Entropy of a four-state model with anisotropic exclusions on the square lattice

Each site of the infinite square lattice is in one of the states a, b, c, d. Neighbours along x may not form the pairs bc, bd, cd or dd, and neighbours along y may not form the pairs ac, ad or cd, in either order. All allowed configurations have weight 1. Bound κ = lim Z^(1/N), where Z sums these weights on a rectangle of N sites with free boundaries. The entropy per site is ln κ.

Bounds are rounded outwards (lower ones down, upper ones up), and the gaps between them come from the printed numbers.

Let λₙ and μₙ be the growth factors of Z per row on an open strip and on a cylinder, with rows of n sites along y. Building Z column by column instead uses a matrix S that is symmetric, because the weights are mirror symmetric. Rayleigh's principle for S, with half of a strip as trial vector, gives κ^(n−m) ≥ λₙ/λₘ for odd m < n, and tr Sⁿ gives κⁿ ≤ μₙ for even n (Calkin–Wilf).

Each growth factor is the top eigenvalue of a transfer matrix T. Rows equivalent under spatial symmetry form one class. Entry (i, j) sums the weights of all rows of class j that can follow one of class i. Rows that are forbidden, or that nothing can follow, are left out.

Strip of 1, on a, b, c, d: T = [1 1 1 1; 1 1 0 0; 1 0 1 0; 1 0 0 0] has the characteristic factor x² − 3x + 1, so λ₁ = (3 + √5)/2 ≈ 2.6180.
Strip of 2, on aa, ab, bb, bc, bd, cc, dd: T = [1 2 1 2 2 1 1; 1 2 1 1 1 0 0; 1 2 1 0 0 0 0; 1 1 0 1 0 0 0; 1 1 0 0 0 0 0; 1 0 0 0 0 1 0; 1 0 0 0 0 0 0] maps (21, 16, 13, 9, 7, 5, 4) to (107, 82, 66, 46, 37, 26, 21), so 66/13 ≤ λ₂ ≤ 37/7. Numerically, λ₂ ≈ 5.1228. Closing it changes nothing, so μ₂ = λ₂.
Cylinder of 3, on aaa, aab, abb, bbb, bbc, bbd, bcc, bdd, ccc, ddd: T = [1 3 3 1 3 3 3 3 1 1; 1 3 3 1 2 2 1 1 0 0; 1 3 3 1 1 1 0 0 0 0; 1 3 3 1 0 0 0 0 0 0; 1 2 1 0 1 0 0 0 0 0; 1 2 1 0 0 0 0 0 0 0; 1 1 0 0 0 0 1 0 0 0; 1 1 0 0 0 0 0 0 0 0; 1 0 0 0 0 0 0 0 1 0; 1 0 0 0 0 0 0 0 0 0], so μ₃ ≈ 9.8051.

Each eigenvalue lies between a Rayleigh quotient and the largest ratio (Tv)ᵢ/vᵢ of a positive vector (Collatz–Wielandt), and what follows uses those enclosures unrounded, or the exact values. The table takes the best m, and gives the least gap so far in ln κ over the entropy, Δ ≈ 0.757 per site. The time at n = 5 includes finding μ₅.
n | m | κ ≥ | κ ≤ | gap/Δ | time
2 | 1 | 1.9567 | 2.2634 | 19% | <0.01 s
3 | 1 | 2.0594 | – | 12% | <0.01 s
4 | 3 | 2.1180 | 2.1362 | 1.1% | <0.01 s
5 | 3 | 2.1264 | – | 0.61% | 0.01 s
6 | 5 | 2.1308 | 2.1321 | 0.081% | 0.04 s
7 | 5 | 2.13145 | – | 0.040% | 0.04 s
8 | 7 | 2.131764 | 2.131857 | 0.0058% | 1 s
9 | 7 | 2.131812 | – | 0.0028% | 1 s

Parity matters here: λ₃/λ₂ = 2.168 exceeds κ. Strips and cylinders with rows along x give 2.1282 ≤ κ ≤ 2.1322 up to n = 6.

Altogether 2.131812 ≤ κ ≤ 2.131857, so 0.756972 ≤ ln κ ≤ 0.756994. With activities exp(∓0.02) for state a, μ₈ gives κ ≤ 2.111967 and κ ≤ 2.152109. By convexity, with κ ≥ 2.131812, its share ρ of the sites obeys 0.4676 ≤ ρ ≤ 0.4738.